Bose–Hubbard model on the chain at filling 1

Each site of the infinite chain holds any number of bosons, n = b†b. A site has 2 neighbours.
H = −Σ_⟨ij⟩ K_ij + Σ u_i, with K_ij = b_i†b_j + h.c. and u = ¾n(n − 1).
Bound e, the lowest energy per site at mean density ⟨n⟩ = 1.

Bounds and percentage ranges are rounded outwards (lower ends down, upper ends up). Gaps and other percentages come from the printed numbers.

Anderson's bound writes H as a sum of overlapping cluster Hamiltonians h, each at least its lowest level. A chemical potential handles the density: replacing u by v = u + n shifts e by 1. Each h conserves N = Σ n, so small N can be diagonalized (levels at or near the minimum are rounded down, to certified floors). For the tail of large N, h is bounded by a sum of one-site floors, since ±K_ij ≤ n_i + n_j.
A bond has h = −K₁₂ + ½(v₁ + v₂). On |1, 1⟩, |2, 0⟩ (symmetrized) it is [1, −2; −2, 7/4]. For N = 0…3 the lowest levels are 0, −0.5, −0.6599, −0.462. For whole n the floor is 0.375n² − 0.875n ≥ 0.3n − 0.85 on each end, so h ≥ 0.3N − 1.7, which is at least −0.5 from N = 4 on. So e ≥ −1 − 0.6599 ≥ −1.660.

For the star of bonds around a site, let h be 0.65u + 0.4n at the centre, plus the mean of 0.35u + 0.69n − K over its 2 neighbours. For N = 0…5 the lowest levels are 0, −0.335, −0.4772, −0.4778, −0.35, −0.098. For whole n the floor is 0.4875n² − 1.0875n ≥ 0.3n − 0.9 on the centre and 0.13125n² − 0.28625n ≥ 0.3n − 0.6475 on each of 2 tips, so h ≥ 0.3N − 2.195, which is at least −0.395 from N = 6 on. The stars add up to H with u replaced by u + 1.09n, so e ≥ −1.09 − 0.4778 ≥ −1.568.

Trial states bound e from above. The best Gutzwiller product of one-site states that was found has probabilities P(0), P(1), … ≈ 0.282, 0.476, 0.205, 0.034, 0.003, <0.001, … with |⟨b⟩| = 0.97. From its unrounded amplitudes, on-site energy 0.488 and hopping −1.8966 give e ≤ −1.408. Products of clusters of 2 sites, holding 1/2 of the bonds, give −1.428. Matrix-product states of bond dimension 2, 4, 8 and 12 give −1.469, −1.478, −1.479 and −1.479.

In the table, a cluster's bonds first have equal weights within a class, each with its share of its ends. Then each u, n and bond gets its own weight. The chemical potential is optimized for every entry. Sectors up to the listed N are certified one by one, on symmetric states, which hold the lowest level by Perron–Frobenius. An asterisk means that the tail's floor is reached, so a higher N could do better. Gaps from the reweighted bounds to −1.479 are relative to T = 1.91, the size of the hopping energy in the matrix-product state.
clusters | sites | N ≤ | states in the largest sector | e ≥ (equal) | e ≥ (reweighted) | gap | seconds
bonds | 2 | 24 | 13 | −1.660 | −1.660 | 9.5% | 0.1
stars | 3 | 7 | 20 | −1.571 | −1.568 | 4.7% | 0.1
4 consecutive sites | 4 | 8 | 85 | −1.539 | −1.531 | 2.7% | 0.2
5 consecutive sites | 5 | 12 | 924 | −1.523 | −1.513 | 1.8% | 1
6 consecutive sites | 6 | 15 | 7752 | −1.513 | −1.503 | 1.3% | 3
7 consecutive sites | 7 | 21 | 148148 | −1.507 | −1.497 | 0.94% | 98
8 consecutive sites | 8 | 15 | 85272 | −1.509* | −1.504* | 1.3% | 16

Once averaged over the lattice's symmetries, a state has the same ⟨n⟩, ⟨u⟩ and ⟨K⟩ throughout each class, and reweighting exploits that. The optimum of the equally weighted 7 consecutive sites has these uncertified averages:
part | averages | its best share of the class's u or K
α: 2 sites of degree 1 | ⟨n⟩ = 1.00, ⟨u⟩ = 0.374 | 0.02
β: 2 sites of degree 2 | ⟨n⟩ = 1.01, ⟨u⟩ = 0.421 | 0.22
γ: 2 sites of degree 2 | ⟨n⟩ = 0.99, ⟨u⟩ = 0.415 | 0.47
δ: 1 site of degree 2 | ⟨n⟩ = 0.99, ⟨u⟩ = 0.412 | 0.29
2 bonds α–β | ⟨K⟩ = 1.95 | 0.11
2 bonds β–γ | ⟨K⟩ = 1.91 | 0.35
2 bonds γ–δ | ⟨K⟩ = 1.89 | 0.54
After reweighting, ⟨u⟩ = 0.418 on sites and ⟨K⟩ = 1.91 on bonds. Leaving the weights of n, of u or of the bonds unoptimized gives −1.499, −1.506 or −1.506. With all weights free, also making equivalent sites agree on every P(n) up to n = 4 adds nothing visible. At the reweighted optimum (−1.497) the 7-site cluster has N = 7, and P(n) ≈ 0.254, 0.517, 0.206, 0.022, 0.001, <0.001, … on a site of degree 2, against 0.257, 0.512, 0.206, 0.024, 0.001, <0.001, … in the matrix-product state. Thus −1.497 ≤ e ≤ −1.479, and the Gutzwiller bound is too high by 3.7% to 4.7% of T.

With the hopping scaled by s, using reweighted 6 consecutive sites:
s | e ≥ | Gutzwiller e ≤ | its largest |⟨b⟩|
1/4 | −0.168 | −0.100 | 0.80
1/2 | −0.571 | −0.491 | 0.93
3/4 | −1.029 | −0.940 | 0.96
5/4 | −1.986 | −1.886 | 0.98
3/2 | −2.473 (limited by the tail) | −2.370 | 0.99
2 | −3.455 | −3.347 | 0.99
As e is concave in s, the true hopping energy at s = 1 is at least (−3.455 + 1.479)/1 = −1.976 and at most (−1.479 + 0.571)/0.5 = −1.816.